The Hartree–Fock weight in imidazo[1,2-a]pyridine, from energy moments

Imidazo[1,2-a]pyridine, C₇H₆N₂, has the SMILES c1ccn2ccnc2c1, whose order numbers its heavy atoms. It is held planar, with these (y, z) in Å: C1 (−0.91, −1.91), C2 (0.52, −1.95), C3 (1.24, −0.79), N4 (0.58, 0.42), C5 (1.05, 1.72), C6 (−0.08, 2.51), N7 (−1.23, 1.77), C8 (−0.83, 0.50), C9 (−1.57, −0.70). Hydrogens lie on the outer bisectors, with C–H = 1.09 Å. Ĥ is the Coulomb Hamiltonian of 8 of its 10 valence π electrons (54 electrons in all are frozen) in 8 orbitals: π₂² π₃² π₄² π₅² of Hartree–Fock (RHF) in 6-31G, and the 4 virtual π combinations closest to the STO-3G space. Its rounded integrals define a finite-basis problem, not the continuum one. Energies are in mEh, with totals counted from E(RHF) = −377.285 Eh. The Fock levels are π₂ −471, π₃ −442 (26% on C9), π₄ −333 (26% on C6), π₅ −287 (27% on C5), π₆ 175 (25% each on C3 and C9), π₇ 220 (25% each on C2 and C8), π₈ 332 (38% on C6) and π₉ 418 (22% on C9). Percentages are uncertified weights of orbitals on atoms and, below, of vectors in excitations i → a of the RHF determinant (only the largest are listed).

ψ is the lowest of 1764 ¹A′ states (in Cs), with energy E₀. Bound w = |⟨Φ|ψ⟩|², for the RHF determinant Φ, from its Lanczos coefficients a_k (diagonal) and b_k, which encode its energy moments, and a sharp floor under the second level. Bounds are rounded outwards. Widths are taken from the printed bounds; other table entries, intermediate steps and diagnostics use unrounded values.

As exceptions, (V/D)², the share of the variance and the share of the slack come from the printed numbers.

The second ¹A′ level (26% π₅ → π₇), rounded down, is β = 152. A verified Cholesky factorization of Ĥ − β plus a rank-one term proves that only ψ lies below it (this step needs the whole matrix, and is not timed below). So w is Φ's whole weight below 152. These are the heaviest excitations in ψ, each with the norm V and mean energy D of its part of ĤΦ, and the first-order weight (V/D)² (all uncertified):
excitation | coupling V | energy D | (V/D)² | weight in ψ
π₄ π₅ → π₆ π₇ | 71 | 705 | 0.010 | 0.010
π₅² → π₆² | 49 | 584 | 0.0070 | 0.0090
π₃ π₅ → π₆ π₉ | 60 | 1036 | 0.0034 | 0.0067
π₄² → π₇² | 53 | 693 | 0.0058 | 0.0049
π₄ π₅ → π₇ π₈ | 45 | 801 | 0.0032 | 0.0046

Their V² make up 23% of the variance, b₁² = 262.53². With a₁ = 0, Cantelli's inequality gives w ≥ 152²/(152² + 262.53²) ≈ 0.251. Next, a₂ = 851.48, so the Ritz values are 425.74 ∓ √(425.74² + 262.53²) = −74.44 and 925.92. As E₀ is below the first, averaging (Ĥ − 925.92)² in Φ gives w ≤ (262.53² + 925.92²)/1000.36² ≈ 0.926 (Gauss). For the other side, the pivots of the Lanczos matrix minus β start from d₁ = −152, with d₂ = 851.48 − 152 + 262.53²/152 = 1152.9. Closing the chain with a* = β + b₂²/d₂ = 152 + 409.78²/1152.9 = 297.6 makes β an eigenvalue, with the levels −120.7, 152 and 1117.9 (Gauss–Radau) and the lowest eigenvector (1, −0.4599, 0.4504). No spectrum with these moments has less weight below β (Chebyshev–Markov–Stieltjes), so w ≥ 1/(1 + 0.4599² + 0.4504²) ≈ 0.707.

Repeating this for 9 steps (21 ms to find a_k and b_k), the lowest levels also enclose E₀ (Lehmann, Ritz). The last column uses the uncertified w = 0.8869:
k | a_k | b_k | d_k | a* | E₀ ≥ | E₀ ≤ | w ≥ | w ≤ | width/(1 − w)
1 | 0 | 263 | −152 | −301 | −453.5 | 0 | 0.251 | 1 | 6.6
2 | 851 | 410 | 1153 | 298 | −120.8 | −74.4 | 0.707 | 0.926 | 1.9
3 | 1379 | 624 | 1081 | 512 | −93.0 | −83.9 | 0.841 | 0.901 | 0.53
4 | 1625 | 782 | 1113 | 701 | −88.4 | −85.9 | 0.873 | 0.893 | 0.18
5 | 1880 | 875 | 1180 | 801 | −87.23 | −86.51 | 0.8824 | 0.8893 | 0.061
6 | 1980 | 929 | 1179 | 884 | −86.93 | −86.69 | 0.8854 | 0.8881 | 0.024
7 | 1964 | 971 | 1080 | 1025 | −86.841 | −86.757 | 0.8863 | 0.8875 | 0.011
8 | 2170 | 1020 | 1144 | 1062 | −86.814 | −86.782 | 0.88671 | 0.88717 | 0.0041
9 | 2134 | 998 | 1072 | 1082 | −86.805 | −86.792 | 0.88684 | 0.88704 | 0.0018

At k = 3, 76% of the slack is in the lower bound, whose spectrum puts 0.084 at 152. The true second level has 0.00012, and the heaviest excited levels have 0.011 at 399 (17% π₅² → π₆²), 0.0056 at 502 (14% π₅² → π₇²) and 0.010 at 604 (9.3% π₃ π₅ → π₆²), uncertified. Lowering β to 33 or −39 would leave w ≥ 0.727 or 0.359. Knowing E₀ = −86.80 would give Eckart's w ≥ 152/238.80 ≈ 0.636, and Gordon's w ≤ 1/(1 + (86.80/262.53)²) ≈ 0.902, and then [0.856, 0.891] at k = 2, [0.8809, 0.8881] at k = 3 and [0.8853, 0.8874] at k = 4.